47 particles with the Coulomb repulsion 1/r in a periodic 2D cell

47 identical classical particles lie in a periodic cell of area 47, which is a 1 : 2 rectangle. They and their images interact by v(r) = 1/r, in a uniform neutralizing background. Enclose e₀, the least value of the energy per particle e.

Bounds, including those on the frustration, are rounded outwards (lower ones down, upper ones up) after allowing for numerical error, which can move even a round value. Gaps come from the printed bounds.

The edges are 4.848, 9.695, and the wave exp(2πik·x) with indices (n₁ n₂) has k² = q/94, where q = 4n₁² + n₂². Take Ewald's split v = s + w with s = erfc(√π r)/r, and let a hat denote the Fourier transform. Then e = b + ½ Σ s(r) + ½ Σ m ŵ(k). The first sum is over a particle's partners and images, averaged over particles, and the second over k ≠ 0, with m = |Σ exp(2πik·x)|²/2209. The constant is b = [−ŝ(0) − w(0)]/2 = −2. Both sums are nonnegative, so e₀ ≥ −2.0001.

A Bravais lattice fits if its reciprocal basis has integer indices with determinant ±47. The best found are:
basis | q | first three r (partners) | ½ Σ s | ½ Σ m ŵ | e, at most
(1 10) (5 3) | 104, 109 | 1.052 (2), 1.077 (2), 1.096 (2) | 0.019885 | 0.019885 | −1.960230
(2 −9) (5 1) | 97, 101 | 1.016 (2), 1.037 (2), 1.203 (2) | 0.021911 | 0.021911 | −1.95617
(3 7) (5 −4) | 85, 116 | 0.951 (2), 1.111 (2), 1.207 (2) | 0.02492 | 0.02492 | −1.9501
(4 5) (3 −8) | 89, 100 | 0.973 (2), 1.031 (2), 1.357 (2) | 0.02521 | 0.02521 | −1.9495
None of 304 numerical descents beats the first.

Following Delsarte and Yudin, move a function g(x) = Σ g_k cos(2πk·x)/47 from the first sum to the second. Both stay nonnegative if g lies below s summed over images and g_k ≥ −ŵ(k), and the bound rises by [g₀ − g(0)]/2. Linear programs find g, and Taylor bounds on boxes prove the inequality. Gaps are relative to the 0.0398 between b and the upper bound. Unused waves have g_k = 0, so their ½ Σ m ŵ is dropped, which is listed for the best trial on the same scale. The relaxed (dual) optimum can give an unused wave an impossible m ≤ −0.002, and the first with k² < 5.5 is named.
q up to | waves | lower bound | gap | dropped | violated | seconds
29 | 46 | −1.9973 | 93% | 50% | m(2 4) = −0.84 | 0.1
61 | 92 | −1.9848 | 62% | 50% | m(0 8) = −0.15 | 0.3
104 | 170 | −1.9791 | 47% | 30% | m(5 5) = −0.0065 | 1.1
208 | 334 | −1.960635 | 1.0% | under 0.1% | m(2 14) = −0.12 | 1.3 (second of two passes)
313 | 486 | −1.960264 | 0.085% | under 0.1% | m(8 8) = −0.0030 | 3.4
468 | 738 | −1.960255 | 0.063% | under 0.1% | m(3 21) = −0.027 | 11
So −1.960255 ≤ e₀ ≤ −1.960230.

Some waves of the best certificate, with m averaged over those related by symmetry (uncertified; 0 means zero within the solvers' tolerance):
indices | number | q | k | ŵ | ŵ + g_k | m, relaxed | m, trial
(0 1) | 2 | 1 | 0.103 | 7.72 | 7.75 | 0 | 0
(0 2) | 2 | 4 | 0.206 | 2.93 | 2.96 | 0 | 0
(1 0) | 2 | 4 | 0.206 | 2.93 | 2.96 | 0 | 0
(1 9) | 4 | 85 | 0.951 | 0.0180 | 0.0037 | 0 | 0
(3 7) | 4 | 85 | 0.951 | 0.0180 | 0.0032 | 0 | 0
(4 5) | 4 | 89 | 0.973 | 0.0151 | 0.0018 | 0 | 0
(2 9) | 4 | 97 | 1.016 | 0.0107 | 0.00040 | 0 | 0
(0 10) | 2 | 100 | 1.031 | 0.00943 | 0.00015 | 0 | 0
(3 8) | 4 | 100 | 1.031 | 0.00943 | 0 | 0.025 | 0
(4 6) | 4 | 100 | 1.031 | 0.00943 | 0 | 0.0073 | 0
(5 0) | 2 | 100 | 1.031 | 0.00943 | 4.4×10⁻⁵ | 0 | 0
(5 1) | 4 | 101 | 1.037 | 0.00904 | 0 | 0.0059 | 0
(1 10) | 4 | 104 | 1.052 | 0.00796 | 0 | 0.44 | 0.50
(5 2) | 4 | 104 | 1.052 | 0.00796 | 0 | 0.031 | 0
(5 3) | 4 | 109 | 1.077 | 0.00645 | 0 | 0.45 | 0.50
(4 7) | 4 | 113 | 1.096 | 0.00546 | 0 | 0.47 | 0.50
(2 10) | 4 | 116 | 1.111 | 0.00483 | 0 | 0.047 | 0
(5 4) | 4 | 116 | 1.111 | 0.00483 | 0 | 0.0017 | 0
(3 9) | 4 | 117 | 1.116 | 0.00463 | 0 | 0.0095 | 0
(0 11) | 2 | 121 | 1.135 | 0.00393 | 0 | 0.013 | 0

The infinite triangular crystal has e = −1.9605158. This cell provably frustrates it, by between 0.000260 and 0.000286 per particle.